Delsarte–Yudin and Cohn–Woo three-point bounds for 30 particles on the sphere S¹⁰ with the logarithmic repulsion −ln r

N = 30 classical particles lie on the unit sphere in ℝ¹¹, and r is the chord between two. The energy E sums −ln r over all 435 pairs, and E₀ is its minimum.

Bounds are rounded outwards (lower ones down, upper ones up). The percentages that pairs and triples leave or close come from the printed bounds.

With t = x·y = 1 − r²/2, a pair has f(t) = −½ ln(2 − 2t). The zonal polynomials of S¹⁰ are P₁ = t, P₂ = (11t² − 1)/10, P₃ = (13t³ − 3t)/10, P₄ = (65t⁴ − 26t² + 1)/40, … By the addition theorem, each structure factor S_k = 1 + (1/15) Σ_pairs P_k(t) is a sum of squares. For h = Σ c_k P_k,
E = 450 c₀ − 15 h(1) + Σ_pairs (f − h) + 15 Σ_(k≥1) c_k S_k,
so E₀ ≥ 450 c₀ − 15 h(1) if h ≤ f and c₁, c₂, … ≥ 0.

Where should h touch f? The uniform moments are ⟨t^j⟩ = 0, 1/11, 0, 3/143, … If S₁ to S_m vanished, a particle's 29 partners would have Σ t^j = 30⟨t^j⟩ − 1 = −1, 19/11, −1, −53/143, … up to j = m. Rule m, the Gauss or Radau quadrature for these sums, puts w partners at each root t of a polynomial. As f's derivatives are nonnegative, its Hermite interpolant there is an h ≤ f. Each has c_k ≥ 0, and proves E₀ ≥ 15 Σ w f. The last column is the rule's own 1 + Σ w P_(m+1)(t), which no real configuration can make negative. All entries are calculated from the unrounded t and w.
m | polynomial | t (w) | f(t) | lower bound | S_(m+1)
1 | 29t + 1 | −1/29 (29) | −0.3635 | −158.14 | −1.9
2 | (t + 1)(77t − 2) | −1 (1.71), 0.026 (27.29) | −0.6931, −0.3334 | −154.26 | −0.92
3 | 99t² + 55t − 4 | −0.621 (4.21), 0.065 (24.79) | −0.5880, −0.3129 | −153.495 | 1.6
At m = 4, the rule has a root outside (−1, 1). Rule 3 has S₅ = 1.3, S₆ = 0.71, S₇ = 0.96, S₈ = 1.1, S₉ = 1.0, and nothing negative up to k = 16, so by duality those degrees add nothing.

For an explicit h of degree 3, round the nodes to −0.6, −0.6, 0.1, 0.1 (doubled where h is tangent). Calculated unrounded and shown to 5 decimals, f's divided differences are
order 0: −0.58158, −0.58158, −0.29389, −0.29389
order 1: 0.3125, 0.41097, 0.55556
order 2: 0.14068, 0.20654
order 3: 0.0941
h = −0.58158 + 0.3125(t + 0.6) + 0.14068(t + 0.6)² + 0.0941(t + 0.6)²(t − 0.1)
= −0.34682 + 0.5039t + 0.24418t² + 0.0941t³
= −0.32462 + 0.52561 P₁ + 0.22198 P₂ + 0.07238 P₃.
Here f − h = (t + 0.6)²(t − 0.1)² f⁽⁴⁾(ξ)/24 ≥ 0, h(1) = 0.4954 and E₀ ≥ −153.51.

Could real particles follow rule 3? Call its shells A, B. The polynomials ℓ_a = Σ ℓ_ak P_k that are 1 on shell a and 0 on the others are 0.0949 − 1.4582 P₁, 0.9051 + 1.4582 P₁. Sums of their products would be uniform averages, so a pair in shell c, at t, would carry 30 Σ ℓ_ak ℓ_bk P_k(t)/n_k − ℓ_a(1)δ_bc − ℓ_b(1)δ_ac triangles with the other sides a and b, where n_k = 1, 11 counts harmonics. The table uses the unrounded t and ℓ.
ab on c | Gram determinant | count
AA on A | −0.634 | −0.603
AB on A | 0.275 | 3.814
BB on A | 0.601 | 20.975
AA on B | 0.275 | 0.648
AB on B | 0.601 | 3.563
BB on B | 0.988 | 20.225
The count is negative for AA on A. About one particle, each of its B partners would see others at azimuthal cosines −0.628 (×3.563), 0.061 (×20.225), so (from the unrounded values) their structure factors on S⁹ would start 0, 0, 0.17, 1.58, 1.3, 0.68.

For three distinct particles x, y, z let u = x·y, v = x·z, p = y·z − uv and q = (1 − u²)(1 − v²). The zonal polynomials of the azimuths about x become Q₀ = 1, Q₁ = p, Q₂ = (10p² − q)/9, Q₃ = (4p³ − pq)/3, Q₄ = (56p⁴ − 24p²q + q²)/33, Q₅ = (224p⁵ − 140p³q + 15pq²)/99, … Averaged over triples, M_k[i, j] = 28⟨u^i v^j Q_k⟩ + ⟨u^(i+j) (1 − u²)^k⟩ is positive semidefinite, by the same addition theorem, and the Gram determinant requires q ≥ p². A semidefinite program adds this up to total degree D, and interval arithmetic verifies its bound.
D | moments | nearest shells t (w) with w > 0.06, uncertified | lower bound | seconds
6 | 22 | −1 (0.2), −0.59 (4), 0.01 (9.5), 0.1 (15.3) | −153.456 | 0.1
8 | 40 | −0.73 (2.5), −0.14 (7.2), 0.09 (18.9), 0.4 (0.3) | −153.3287 | 0.4
10 | 66 | −1 (0.1), −0.72 (2.3), −0.35 (0.8), −0.01 (19.3), 0.2 (6.5) | −153.3114 | 1.5
12 | 101 | −0.71 (2.7), −0.08 (0.6), 0.002 (21.6), 0.26 (4) | −153.3026 | 5.5
14 | 146 | −0.72 (2.7), 0 (22.2), 0.26 (4) | no gain | 8.1
16 | 203 | −0.72 (2.7), 3×10⁻⁵ (22.2), 0.26 (4) | no gain | 14

The best of 1000 numerical descents has, numerically, 2 kinds of site (24 + 6). Its pairs lie at t = −1 (×3), −0.795 (×24), −0.402 (×12), −0.279 (×6), −0.105 (×72), −0.037 (×96), 0.037 (×96), 0.105 (×72), 0.197 (×24), 0.279 (×6), 0.299 (×24), where f = −0.6931, −0.6390, −0.5156, −0.4697, −0.3965, −0.3648, −0.3276, −0.2911, −0.2370, −0.1828, −0.1690 (at the unrounded t). Its verified energy gives −153.3026 ≤ E₀ ≤ −153.2446. Random positions average −139.34, so the correlation energy (the amount that the upper bound saves) is 13.90. Pairs alone leave 1.8% of the correlation energy. Triples close 15.6% of that at D = 6, 66.4% at D = 8, 73.3% at D = 10, 76.8% at D = 12, 76.8% at D = 14 and 76.8% at D = 16, leaving 0.42%.

At D = 8 the gain over pairs (uncertified) falls to 60% without M₀, 20% without M₁ and 53% without M₂. It stays above 95% without any one of q ≥ p², M₃ and M₄. At D = 16, S₁ to S₅ are 0, 0.0015, 0.0039, 1.9, 0.91 in the relaxed optimum (where 0 means under 10⁻⁴) and 0, 0.0036, 0, 2.0, 0.61 in the trial. On the trial, the certificate's slack comes from M₃ (50%), penalized triangles (27%), M₂ (19%) and smaller terms (4%). No pair's slack can exceed the gap, so interval bounds on it show that a ground state has every r ≥ 0.22.